Proving Temple's hypothesis for ¹A₁, ³A₁ and ³B₂ in BH₂⁵⁺ (isosceles triangle with apex angle 90°, R = 2 bohr)

Two electrons move in the continuum around fixed nuclei: H(1) and H(2) are each a distance R from B, at an angle of 90°, where R = 2. In atomic units Ĥ = h₁ + h₂ + 1/r₁₂, with h = −∇²/2 − 1/r_H(1) − 5/r_B − 1/r_H(2). Energies omit the nuclear repulsion, 2·5/2 + 1/2.828 ≈ 5.354. The point group is C2v, with H(1) at (0, 1.41, −1.01), B at (0, 0, 0.40) and H(2) at (0, −1.41, −1.01). In each of the sectors ¹A₁ (totally symmetric), ³A₁ and ³B₂ (transforming like y), the levels are E₀ ≤ E₁ ≤ …, with each multiplet counted once. How much repulsion must a bound on E₁ keep for Temple's inequality to bound E₀?

Bounds are rounded outwards (lower ones and ρ down, upper ones up). Gaps and widths come from the printed numbers, and the gaps are rounded up.

For a normalized ψ of K symmetrized correlated Gaussians, λ = ⟨Ĥ⟩ is an upper bound and r = (Ĥ − λ)ψ is the residual. If λ < ρ ≤ E₁, then (Ĥ − E₀)(Ĥ − ρ) ≥ 0, which gives Temple's E₀ ≥ λ − ‖r‖²/(ρ − λ). Even with half its kinetic energy, h is certified to stay above −29. So with T the electrons' kinetic energy and any s > 0, Ĥ + c ≥ (T + s)/2 for c = 58 + s/2. Dividing the product by Ĥ + c discounts the residual's short wavelengths, and gives the weighted bound E₀ ≥ λ − μ(ρ + c)/(ρ − λ) for a certified μ ≥ 2⟨r|(T + s)⁻¹|r⟩. Both norms are rounded up far enough to cover the rounding of λ.

The states of h below −1.13 are counted by the eigenvalues above 1 of its Birman–Schwinger kernel. Expanding that in 1950 Sturmians, with a bound on the rest, shows that eigenvalue number 31 is at most 0.964, so there are only 30: 13×a₁ + 7×b₂ + 7×b₁ + 3×a₂. Gaussian orbitals |i⟩ approximate those, and 7×a₁ + 4×b₂ + 3×b₁ + a₂ more, marked °, allow for correlation. Bounds on their residuals prove h ≥ Σ eᵢ|i⟩⟨i| − 1.13(1 − P), where P projects on all 45. These are the main ones used below, with their radius about the centre of charge, their mean inverse distance from each kind of centre (which shows where they sit) and their e:

orbital | √⟨r²⟩ | ⟨1/r_H(1)⟩ | ⟨1/r_B⟩ | e
1a₁ | 0.530 | 0.50 | 5.00 | −13.507
2a₁ | 1.08 | 0.65 | 1.19 | −4.382
1b₂ | 1.16 | 0.56 | 1.21 | −4.190
3a₁ | 1.4 | 0.41 | 1.28 | −3.938
2b₂ | 1.9 | 0.85 | 0.66 | −2.846
4a₁ | 1.9 | 0.79 | 0.72 | −2.722
6a₁ | 2.2 | 0.41 | 0.60 | −2.180
3b₂ | 2.4 | 0.39 | 0.60 | −2.123
7a₁ | 2.8 | 0.30 | 0.60 | −1.966
4b₂ | 2.7 | 0.48 | 0.47 | −1.611
5b₂ | 3.4 | 0.40 | 0.38 | −1.499
13a₁ | 4.6 | 0.21 | 0.36 | −1.189
8b₂° | 2.2 | 0.46 | 1.07 | −0.686
16a₁° | 2.4 | 0.38 | 1.19 | −0.294
11b₂° | 0.77 | 0.50 | 3.60 | 6.301
19a₁° | 0.75 | 0.51 | 3.80 | 6.354
20a₁° | 0.72 | 0.49 | 8.24 | 9.994

Without repulsion a configuration has its bare energy, the sum of its e. A state with an electron outside P is only known to lie above −13.507 − 1.13 = −14.637, a ceiling on every bound from these orbitals. Bazley's projection restores part of the repulsion: by Cauchy–Schwarz, 1/r₁₂ is at least the operator that is (Q r₁₂ Q)⁻¹ on a set Q of configurations and 0 elsewhere, so that replacement lowers every level. A bound is set either by an eigenvalue of the matrix inside Q or by something left outside. Q starts from the lowest two configurations. Each later step adds the lowest one outside if that holds the bound down, and otherwise the one that gains most at that step. The first few give a certificate: with their bare energies D on a diagonal and a rounded matrix M ≥ Q r₁₂ Q, completing squares in D + M⁻¹ − x leaves as many negative ones as there are eigenvalues below x. That is done with the exact M⁻¹ and shown rounded, without terms under 0.0005, and rounding M and x can leave it a little below the table's row for the same configurations. The conclusions use each table's last row, and not these short certificates. Each table also shows how far below λ the two bounds on E₀ fall with that ρ, rounded up.

¹A₁ has 20·21/2 (a₁⊗a₁) + 11·12/2 (b₂⊗b₂) + 10·11/2 (b₁⊗b₁) + 4·5/2 (a₂⊗a₂) = 341 configurations. With K = 64 (8.0 s), λ = −24.0322388, ‖r‖² = 4.13, s = 20, c = 68 and μ = 5.54×10⁻⁶.

added to Q | its bare energy | ρ set by | ρ | ρ − λ | Temple gap | weighted gap
nothing |  | 1a₁ 2a₁ | −17.889 | 6.1432388 | 0.673 | 0.0000452
(1a₁)² | −13.507 − 13.507 = −27.014 | 1a₁ 2a₁ | −17.889 | 6.1432388 | 0.673 | 0.0000452
1a₁ 2a₁ | −13.507 − 4.382 = −17.889 | 1a₁ 3a₁ | −17.445 | 6.5872388 | 0.627 | 0.0000426
1a₁ 3a₁ | −13.507 − 3.938 = −17.445 | Q's matrix | −17.027 | 7.0052388 | 0.590 | 0.0000404
1a₁ 4a₁ | −13.507 − 2.722 = −16.229 | Q's matrix | −16.991 | 7.0412388 | 0.587 | 0.0000402
1a₁ 19a₁° | −13.507 + 6.354 = −7.153 | Q's matrix | −16.982 | 7.0502388 | 0.586 | 0.0000401
1a₁ 6a₁ | −13.507 − 2.180 = −15.687 | Q's matrix | −16.974 | 7.0582388 | 0.586 | 0.0000401
all 341 |  | Q's matrix | −16.878 | 7.1542388 | 0.578 | 0.0000396

Dropping the repulsion already gives ρ > λ. For the first three, with x = −17.029:

rows of M | rows of M⁻¹, to four decimals | diagonal of D + M⁻¹ − x
0.438  −0.086  0.092 | 2.3516  0.1554  −0.1809 | −7.6334
−0.086  1.178  −0.106 | 0.1554  0.8666  0.0702 | 0.0066
0.092  −0.106  1.105 | −0.1809  0.0702  0.9268 | 0.5108

The quadratic form is about −7.633(v₁ − 0.020v₂ + 0.024v₃)² + 0.515(v₃ + 0.129v₂)² + 0.0011v₂². Outside Q nothing is below 1a₁ 4a₁ at −16.229, so E₁ ≥ −17.029, against the table's −17.027.

³A₁ has 20·19/2 (a₁⊗a₁) + 11·10/2 (b₂⊗b₂) + 10·9/2 (b₁⊗b₁) + 4·3/2 (a₂⊗a₂) = 296 configurations. With K = 256 (78 s), λ = −16.962336, ‖r‖² = 2.85, s = 20, c = 68 and μ = 4.79×10⁻⁶.

added to Q | its bare energy | ρ set by | ρ | ρ − λ | Temple gap | weighted gap
nothing |  | 1a₁ 3a₁ | −17.445 | −0.482664 | no bound | no bound
1a₁ 2a₁ | −13.507 − 4.382 = −17.889 | Q's matrix | −17.064 | −0.101664 | no bound | no bound
1a₁ 3a₁ | −13.507 − 3.938 = −17.445 | Q's matrix | −16.556 | 0.406336 | 7.02 | 0.000607
1a₁ 7a₁ | −13.507 − 1.966 = −15.473 | Q's matrix | −16.531 | 0.431336 | 6.61 | 0.000572
1a₁ 16a₁° | −13.507 − 0.294 = −13.801 | Q's matrix | −16.518 | 0.444336 | 6.42 | 0.000555
1a₁ 13a₁ | −13.507 − 1.189 = −14.696 | Q's matrix | −16.504 | 0.458336 | 6.22 | 0.000539
1a₁ 20a₁° | −13.507 + 9.994 = −3.513 | Q's matrix | −16.499 | 0.463336 | 6.16 | 0.000533
all 296 |  | Q's matrix | −16.448 | 0.514336 | 5.55 | 0.000481

In this order it takes two configurations to lift ρ above λ. For the first three, with x = −16.533:

rows of M | rows of M⁻¹, to four decimals | diagonal of D + M⁻¹ − x
1.212  −0.088  0.003 | 0.8299  0.0662  0.0078 | −0.5261
−0.088  1.142  −0.321 | 0.0662  0.9153  0.1227 | 0.0033
0.003  −0.321  2.392 | 0.0078  0.1227  0.4345 | 1.4945

The quadratic form is about 1.495(v₃ + 0.005v₁ + 0.082v₂)² − 0.526(v₁ − 0.124v₂)² + 0.0013v₂². Outside Q nothing is below 1a₁ 4a₁ at −16.229, so E₁ ≥ −16.533, against the table's −16.531.

³B₂ has 20·11 (a₁⊗b₂) + 10·4 (b₁⊗a₂) = 260 configurations. With K = 128 (21 s), λ = −16.680234, ‖r‖² = 3.08, s = 20, c = 68 and μ = 1.40×10⁻⁵.

added to Q | its bare energy | ρ set by | ρ | ρ − λ | Temple gap | weighted gap
nothing |  | 1a₁ 2b₂ | −16.353 | 0.327234 | 9.42 | 0.002210
1a₁ 1b₂ | −13.507 − 4.190 = −17.697 | 1a₁ 2b₂ | −16.353 | 0.327234 | 9.42 | 0.002210
1a₁ 2b₂ | −13.507 − 2.846 = −16.353 | Q's matrix | −15.797 | 0.883234 | 3.49 | 0.000828
1a₁ 5b₂ | −13.507 − 1.499 = −15.006 | Q's matrix | −15.785 | 0.895234 | 3.45 | 0.000817
1a₁ 8b₂° | −13.507 − 0.686 = −14.193 | Q's matrix | −15.768 | 0.912234 | 3.38 | 0.000802
1a₁ 4b₂ | −13.507 − 1.611 = −15.118 | Q's matrix | −15.756 | 0.924234 | 3.34 | 0.000792
1a₁ 11b₂° | −13.507 + 6.301 = −7.206 | Q's matrix | −15.751 | 0.929234 | 3.32 | 0.000788
all 260 |  | Q's matrix | −15.732 | 0.948234 | 3.25 | 0.000772

Dropping the repulsion already gives ρ > λ. For the first three, with x = −15.786:

rows of M | rows of M⁻¹, to four decimals | diagonal of D + M⁻¹ − x
1.115  −0.290  −0.064 | 0.9371  0.1469  0.0350 | −0.9739
−0.290  1.941  −0.382 | 0.1469  0.5502  0.0663 | −0.0168
−0.064  −0.382  3.313 | 0.0350  0.0663  0.3102 | 1.0902

The quadratic form is about 1.090(v₃ + 0.032v₁ + 0.061v₂)² − 0.975(v₁ − 0.148v₂)² + 0.0007v₂². Outside Q nothing is below 1a₁ 3b₂ at −15.630, so E₁ ≥ −15.786, against the table's −15.785.

Below, E₀ is enclosed by λ and the smallest gap. Separate Ritz calculations bound E₁ from above. The width of E₀'s enclosure is given relative to the ionization energy (the ion's ground energy, from a separate trial function, less this level's upper bound: −13.500 + 24.032 = 10.532 for ¹A₁, −13.500 + 16.962 = 3.462 for ³A₁, −13.500 + 16.680 = 3.180 for ³B₂).

sector | leading configurations of E₀ → E₁ (uncertified) | E₀ | width | E₁ | E₁ − E₀
¹A₁ | (1a₁)² (98%) → 1a₁ 2a₁ (92%) | [−24.0322784, −24.0322388] | 0.00038% | [−16.878, −16.848] | [7.154, 7.185]
³A₁ | 1a₁ 2a₁ (94%) → 1a₁ 3a₁ (95%) | [−16.962817, −16.962336] | 0.014% | [−16.448, −16.431] | [0.514, 0.532]
³B₂ | 1a₁ 1b₂ (94%) → 1a₁ 2b₂ (93%) | [−16.681006, −16.680234] | 0.024% | [−15.732, −15.709] | [0.948, 0.973]

The second Ritz value of ψ's Gaussians, −16.456 in ¹A₁ and −15.704 in ³B₂, is above E₁ and would be a false ρ. The lowest triplet is ³A₁, as the same methods give ³B₂ ≥ −16.681006, ³B₁ ≥ −16.523 and ³A₂ ≥ −15.225.